A Delsarte–Yudin test of the axes through the 2-element subsets of 7 objects as a ground state of 1/(r² + 2) on ℝP⁵

N = 21 undirected axes in ℝ⁶ act as classical particles. Two at an angle θ have the distance r = sin θ. The energy E sums 1/(r² + 2) over all 210 pairs, and E₀ is its minimum. The candidate is the axes through the vectors in ℝ⁷ with 2 entries 5 and 5 entries −2, normalized, in the hyperplane of zero sum.

Bounds are rounded outwards (lower ones down, upper ones up). Unlike other decimals, differences from a bound (also as percentages) use its printed value.

Each has squared length 70. Moving j of the positive entries, in C(2, j) C(5, j) ways, lowers the dot product by 49j, so the inner product of the unit vectors is 1 − (7/10)j. For axes these inner products are squared.

With t = cos²θ, a pair has f(t) = 1/(3 − t). The zonal polynomials of ℝP⁵ are P₁ = (6t − 1)/5, P₂ = (80t² − 48t + 3)/35, P₃ = (112t³ − 120t² + 30t − 1)/21, … Decimals are calculated from unrounded values, and then rounded.
t | partners n | f | P₁ | P₂ | P₃
9/100 | 10 | 100/291 | −23/250 | −12/625 | 7229/187500
4/25 | 10 | 25/71 | −1/125 | −47/625 | 883/15625
So E/N = ½ Σ n f = 71875/20661. The candidate's structure factors S_k = 1 + Σ n P_k are S₁ = 0, S₂ = 7/125, S₃ = 1463/750, so it's a 1-design. Any configuration's S_k are sums of squares, and for h = Σ c_k P_k,
2E/N = 21c₀ − h(1) + Σ n (f − h) + Σ_(k≥1) c_k S_k.
A bound needs h ≤ f and c₁, c₂, … ≥ 0.

Interpolating f at its own 9/100, 9/100, 4/25, 4/25 gives Newton coefficients 100/291, 10000/84681, 0.041581072, 0.014641223, and h = 0.35460187 + 0.1154985 P₁ + 0.02287691 P₂ + 0.0027452292 P₃. It proves E₀/N ≥ 3.475458, and misses the candidate by (c₂S₂ + c₃S₃)/2 ≈ 0.00332.

With S₁ = 0 the 20 partners have the mean t = 1/8, so Jensen's inequality suggests a tangent there. At t = 1/8, f = 8/23 and f′ = 64/529, so the tangent is h = 560/1587 + (160/1587) P₁. The slack f − h = (64/529)(t − 1/8)²/(3 − t) is nonnegative on [0, 1). Hence E₀/N ≥ (21c₀ − h(1))/2 = (21 × 560/1587 − 240/529)/2, and
3.478260 ≤ E₀/N ≤ 3.478777.

These bounds differ by 0.000517, which is 0.76% of the 0.0677 saved over random positions. Of the slack, 49.4% comes from t = 9/100 and 50.6% from t = 4/25. The best of 100 numerical descents has the candidate's energy, to 0.01% of the gap, so its optimality is left open here.